Counting the vibrational levels of ⁴⁰Ca–¹³²Xe

Let ρ = r/(5.4 Å) > 0 be the scaled separation in ⁴⁰Ca–¹³²Xe, and u = 1/ρ. Without rotation, in cm⁻¹,

H = −B d²/dρ² + V, B = 0.01885, V = −175u⁶ − 41u⁸ + 113u¹⁰.

B belongs to the reduced mass 30.67 daltons. V was fitted to counterpoise-corrected CCSD(T) energies in a diffuse triple-zeta basis from 4.4 to 12.0 Å (rms error 6% of the depth), so its coefficients are not the true long-range constants. The rounded numbers define H, whose continuum starts at 0.

Bound the number N of negative eigenvalues, and the scattering length of this model. All claims are about this model, not about experiment.

Bounds on the scattering length, and figures marked "at least" or "at most", are rounded outwards (lower ones down, upper ones up).

The substitution ψ(ρ) = ρφ(u) turns ⟨H⟩/B into ∫(φ′² + qφ²)du, where bound states have φ(0) = 0, and

q = V/(Bu⁴) ≈ −9284u² − 2175u⁴ + 5995u⁶.

The long tail is now a finite well, since q ≥ 0 beyond u ≈ 1.19959. Bargmann's bound is the integral of u|q| over that well, about 4806.23 + 1080.26 − 3213.31 = 2673.18, so N ≤ 2673.

The curve Au¹⁰ − Cu⁶ is solvable at zero energy, by u·exp(−√(A/B)u⁴/4) times Laguerre polynomials, and gains a level each time C/√(AB) passes 5, 13, 21, …. It lies under V for A = 94 and C = 197.2, as 22.2 − 41u² + 19u⁴ ≥ 0. Then C/√(AB) = 148.15, so N ≤ 18.

By Sturm's oscillation theorem, N is the number of nodes of the solution of φ″ = qφ that decays into the repulsive wall; it need not vanish at u = 0. Enclose q between staircases and integrate from a point beyond which q ≥ 0. The higher staircase, started with φ = 0, raises H and can only lose nodes. The lower one, started with φ′ = 0, can only gain them. On 8 steps of 0.16, with the phase 0.16√(−q) of each step in units of π:

u | q at most | phase | nodes so far | q at least | phase | nodes so far
1.28 to 1.12 | 5320 | – | 0 | −3240 | 2.90 | 3
1.12 to 0.96 | −3230 | 2.89 | 3 | −5720 | 3.85 | 7
0.96 to 0.8 | −5260 | 3.69 | 6 | −5790 | 3.88 | 11
0.8 to 0.64 | −3750 | 3.12 | 9 | −5270 | 3.70 | 14
0.64 to 0.48 | −2180 | 2.38 | 12 | −3760 | 3.12 | 17
0.48 to 0.32 | −960 | 1.58 | 13 | −2190 | 2.38 | 20
0.32 to 0.16 | −230 | 0.77 | 14 | −970 | 1.59 | 21
0.16 to 0 | 0 | – | 15 | −240 | 0.79 | 22

These staircases give 15 ≤ N ≤ 22. Once the two counts agree, no level crosses zero between the staircases, and the scattering length −5.4φ′(0)/φ(0) Å lies between theirs. Starting from u = 1.4:

steps | N | scattering length (Å) | time
16 | 16 to 20 | no bound | 20 ms
64 | 17 to 18 | no bound | 80 ms
256 | 18 | [15, 38] | 10 ms
1024 | 18 | [24.1, 29.3] | 50 ms
4096 | 18 | [26.0, 27.4] | 200 ms
16384 | 18 | [26.52, 26.85] | 0.95 s

So ⁴⁰Ca–¹³²Xe has exactly 18 vibrational levels in this model. Bargmann's integral is 149 times that, and the solvable curve is sharp. The semiclassical count, the integer part of ∫√(−q)du/π + 3/8 = 18.483, is right. Gribakin and Flambaum's estimate of the length is 25.3363(1 − tan 17.9834885π) = 26.652 Å, which is not excluded. Some other isotopes, with 16384 steps:

pair | B | semiclassical | N | scattering length (Å)
⁴⁰Ca–¹²⁹Xe | 0.01895 | 18.44 | 18 | [30.35, 30.69]
⁴⁰Ca–¹³¹Xe | 0.01888 | 18.47 | 18 | [27.66, 27.99]
⁴²Ca–¹³¹Xe | 0.0182 | 18.80 | 18 | [−11.0, −9.9]
⁴⁴Ca–¹²⁹Xe | 0.01764 | 19.09 | 19 | [108.4, 112.4]

Gaps and ratios use the printed bounds unless stated. Intermediate decimals and uncertified values are each rounded from full precision.